Sharing out the kinetic energy in H₆⁵⁺ as a twisted trigonal prism

Nuclei 1–3 (charge 1) are at height z = 1.25, 1.5 from the z axis, at azimuths 15°, 135° and 255°; nuclei 4–6 (charge 1) are at height z = −1.25, 1.5 from the z axis, at azimuths −15°, 105° and 225°. They are held fixed. An electron in ℝ³, at distances r₁, …, r₆ from them, has H = −½Δ − 1/r₁ − … − 1/r₆ in atomic units. How well do fragments of fewer than 6 nuclei bound its ground energy E from below?

Bounds are rounded outwards (lower ones down, upper ones up), and distances before "or more" down. Gaps, and the percentages of them closed, come from the printed bounds.

The point group D₃ makes all 6 sites equivalent. The distances are
site | to 1 | to 2 | to 3 | to 4 | to 5 | to 6
1 | 0 | 2.60 | 2.60 | 2.62 | 3.28 | 3.83

If H is an average of Hamiltonians with charges on fewer sites, E is at least the average of their ground energies, since H's ground state is a trial state for each of these fragments. If each fragment's weight is shared among its images under D₃, it's enough to match the total charge 6 on {1–6}. Single atoms do best with charge 6 each, which gives E ≥ −18. For more sites, a search with linear programs picks weights, and charges in steps of 0.5. Pairs are certified in spheroidal coordinates, larger fragments by Birman–Schwinger.

With nearest-neighbour pairs:
−½Δ − 3/r₁ − 3/r₂ (sites 2.60 apart) ≥ −5.682, weight 1
Its images average to H, so E ≥ −5.682.

With all pairs:
−½Δ − 3/r₁ − 3/r₆ (sites 3.83 apart) ≥ −5.286, weight 1
Its images average to H, so E ≥ −5.286.

With triples:
−½Δ − 2/r₁ − 2/r₂ − 2/r₆ (sites 2.60, 3.83, 3.28 apart) ≥ −3.469, weight 1
Its images average to H, so E ≥ −3.469.

With quadruples:
−½Δ − 1.5/r₁ − 1.5/r₂ − 1.5/r₄ − 1.5/r₆ (sites 2.60, 2.62, 3.83, 3.83, 3.28, 2.60 apart) ≥ −2.878, weight 1
Its images average to H, so E ≥ −2.878.

With quintuples:
−½Δ − 1/r₁ − 1/r₂ − 1/r₃ − 1/r₄ − 1/r₅ (sites 2.59 or more apart) ≥ −2.201, weight 1/2
−½Δ − 1/r₁ − 1.5/r₂ − 1.5/r₃ − 1.5/r₄ − 1.5/r₅ ≥ −3.312, weight 1/2
The charges add up: (1/2)(5) + (1/2)(7) = 6 on {1–6}. So E ≥ −(1/2)(2.201) − (1/2)(3.312) ≥ −2.757.

All 6 nuclei together, with 15 Sturmian shells each, give −2.6107 ≤ E ≤ −2.6081 in 3.0 s. Gaps are measured from −2.6081.
fragments | site sets tried | lower | gap/(−E) | previous gap closed | added time
atoms | 1 | −18 | 590% | – | –
nearest-neighbour pairs | 1 | −5.682 | 118% | 80% | 50 ms
all pairs | 4 | −5.286 | 103% | 13% | 0.1 s
triples | 4 | −3.469 | 33% | 68% | 5.1 s
quadruples | 4 | −2.878 | 10% | 69% | 10 s
quintuples | 1 | −2.757 | 5.7% | 45% | 6.9 s

By weight, the chosen pairs are 3.83 apart, against 2.99 over all 15 pairs. Searching again without one pair and its equivalents takes −5.286 to −5.421 for {1,6}. The pair bound lets each fragment choose its own state, with these uncertified moments:
state | ⟨−½Δ⟩ | ⟨1/r⟩ at 1–6
{1,6}, charges 3, 3 | 4.49 | 1.63
all 6 | 0.45 | 0.509
On average they pay 4.49 of kinetic energy for 9.78 of attraction, where the real state pays 0.45 for 3.1.

The nuclei repel by at least 5.154, so the −5.286 from all pairs, unlike the atoms' bound, puts this geometry above −0.5, the energy of hydrogen and 5 distant bare nuclei.